Lowest subband of a pair of parallel wires with 200 meV barriers

In this cross-section the outer rectangles reach to infinity. The inner columns are 8, 6 and 5 nm wide, and the inner row is 8 nm high.

  1    2    3    4    5
  6   [7]   8   [9]  10
 11   12   13   14   15

Brackets mark the well material, with V = 0 and effective mass m = 0.1. Elsewhere V = 200 meV and m = 0.1. Bound the lowest level E of −∇·c∇ + V in the plane, where c = (38.1/m) meV·nm². Then bound the probabilities of some well-occupied rectangles.

Bounds, including those on probabilities, are rounded outwards (lower ones down, upper ones up). Gaps and the probabilities' ranges come from the printed bounds.

In meV and nm, c = 381.0 throughout. Motion along any one column or row costs at least that line's one-dimensional lowest level ε.

line | well widths | ε ≥
column 1, 6, 11 | no well | 200
column 2, 7, 12 | 8 nm | 32
column 3, 8, 13 | no well | 200
column 4, 9, 14 | 8 nm | 32
column 5, 10, 15 | no well | 200
row 1, 2, 3, 4, 5 | no well | 200
row 6, 7, 8, 9, 10 | 8 nm and 5 nm | 31.9
row 11, 12, 13, 14, 15 | no well | 200

With ε as the potential along the other axis, and c throughout, the adiabatic bound is E ≥ 62.4 by columns and 62.3 by rows. Hard walls around an 8×8 nm rectangle give E ≤ 381.0×π²/32 ≤ 117.6, already a bound state.

Hersch's method gives each shared border its own number p, and adds p∫ψ² over that border to the energy on one side and −p∫ψ² on the other, which changes nothing in total. Each rectangle then separates into intervals with these Robin coefficients at their ends (c∂ψ/∂n + pψ = 0), and E is at least the lowest rectangle's level. The table gives each interval's two coefficients and its ground state, with rounded constants and coordinates measured within the rectangle, and adds up the exact levels, each rounded down.

rectangle | x ends: ground state | y ends: ground state | level ≥
1 | (open, −161.3): exp(0.423x) | (−161.3, open): exp(−0.423y) | 200 − 68.3 − 68.3 = 63.4
2 | (161.3, 160.7): sin(0.256x + 0.54) | (−248.1, open): exp(−0.651y) | 200 + 25.0 − 161.6 = 63.4
3 | (−160.7, 123.1): cosh(0.422(6−x) + 1.0) | (−161.6, open): exp(−0.424y) | 200 − 68.1 − 68.6 = 63.3
4 | (−123.1, 128.4): sinh(0.323(5−x) + 1.9) | (−192.2, open): exp(−0.504y) | 200 − 39.7 − 97.0 = 63.3
5 | (−128.4, open): exp(−0.337x) | (−188.5, open): exp(−0.495y) | 200 − 43.3 − 93.3 = 63.4
6 | (open, −248.1): exp(0.651x) | (161.3, 161.3): sin(0.257y + 0.54) | 200 − 161.6 + 25.0 = 63.4
7 | (248.1, 247.9): sin(0.288x + 0.42) | (248.1, 248.1): sin(0.288y + 0.42) | 31.6 + 31.7 = 63.3
8 | (−247.9, −48.6): cosh(0.651(6−x) − 0.20) | (161.6, 161.6): sin(0.257y + 0.54) | 200 − 161.7 + 25.0 = 63.3
9 | (48.6, 250): sin(0.306(5−x) + 0.44) | (192.2, 192.2): sin(0.270y + 0.49) | 35.6 + 27.7 = 63.3
10 | (−250, open): exp(−0.656x) | (188.5, 188.5): sin(0.268y + 0.50) | 200 − 164.1 + 27.4 = 63.3
11 | (open, −161.3): exp(0.423x) | (open, −161.3): exp(0.423y) | 200 − 68.3 − 68.3 = 63.4
12 | (161.3, 160.7): sin(0.256x + 0.54) | (open, −248.1): exp(0.651y) | 200 + 25.0 − 161.6 = 63.4
13 | (−160.7, 123.1): cosh(0.422(6−x) + 1.0) | (open, −161.6): exp(0.424y) | 200 − 68.1 − 68.6 = 63.3
14 | (−123.1, 128.4): sinh(0.323(5−x) + 1.9) | (open, −192.2): exp(0.504y) | 200 − 39.7 − 97.0 = 63.3
15 | (−128.4, open): exp(−0.337x) | (open, −188.5): exp(0.495y) | 200 − 43.3 − 93.3 = 63.4

Hence E ≥ 63.3, set by rectangles 3, 4, 7, 8, 9, 10, 13 and 14. Subdividing tightens this. Each row below uses the optimal p on its grid for the lower bound, and Rayleigh–Ritz with piecewise biquadratic functions for the upper one. Those end in exponential tails.

parts per inner side | per open side | numbers p | lower | upper | gap/upper | time
1 | 1 | 22 | 63.40 | 64.11 | 1.1% | 6 ms
2 | 2 | 104 | 63.42 | 63.63 | 0.33% | 20 ms
4 | 4 | 448 | 63.454 | 63.496 | 0.066% | 40 ms
8 | 8 | 1856 | 63.4668 | 63.4744 | 0.012% | 0.1 s
16 | 17 | 8068 | 63.4706 | 63.4722 | 0.0025% | 0.8 s

Against 63.4722, the adiabatic 62.4 is 1.7% too low, Hersch's 63.3 is 0.27% too low, and the hard-wall value is 1.85 times as high.

Add a potential ±v where the ground state has probability P. As a trial state it gives E(±v) ≤ E ± vP, so with E ≤ 63.4722, Hersch's lower bounds on E(+v) and E(−v) confine P.

place | v | E(+v) ≥ | E(−v) ≥ | proved range of P | best trial state
7 | 2 | 65.2826 | 61.6487 | 90.5% to 91.2% | 90.8%
the barrier | 2 | 63.6482 | 63.2833 | 8.8% to 9.5% | 9.1%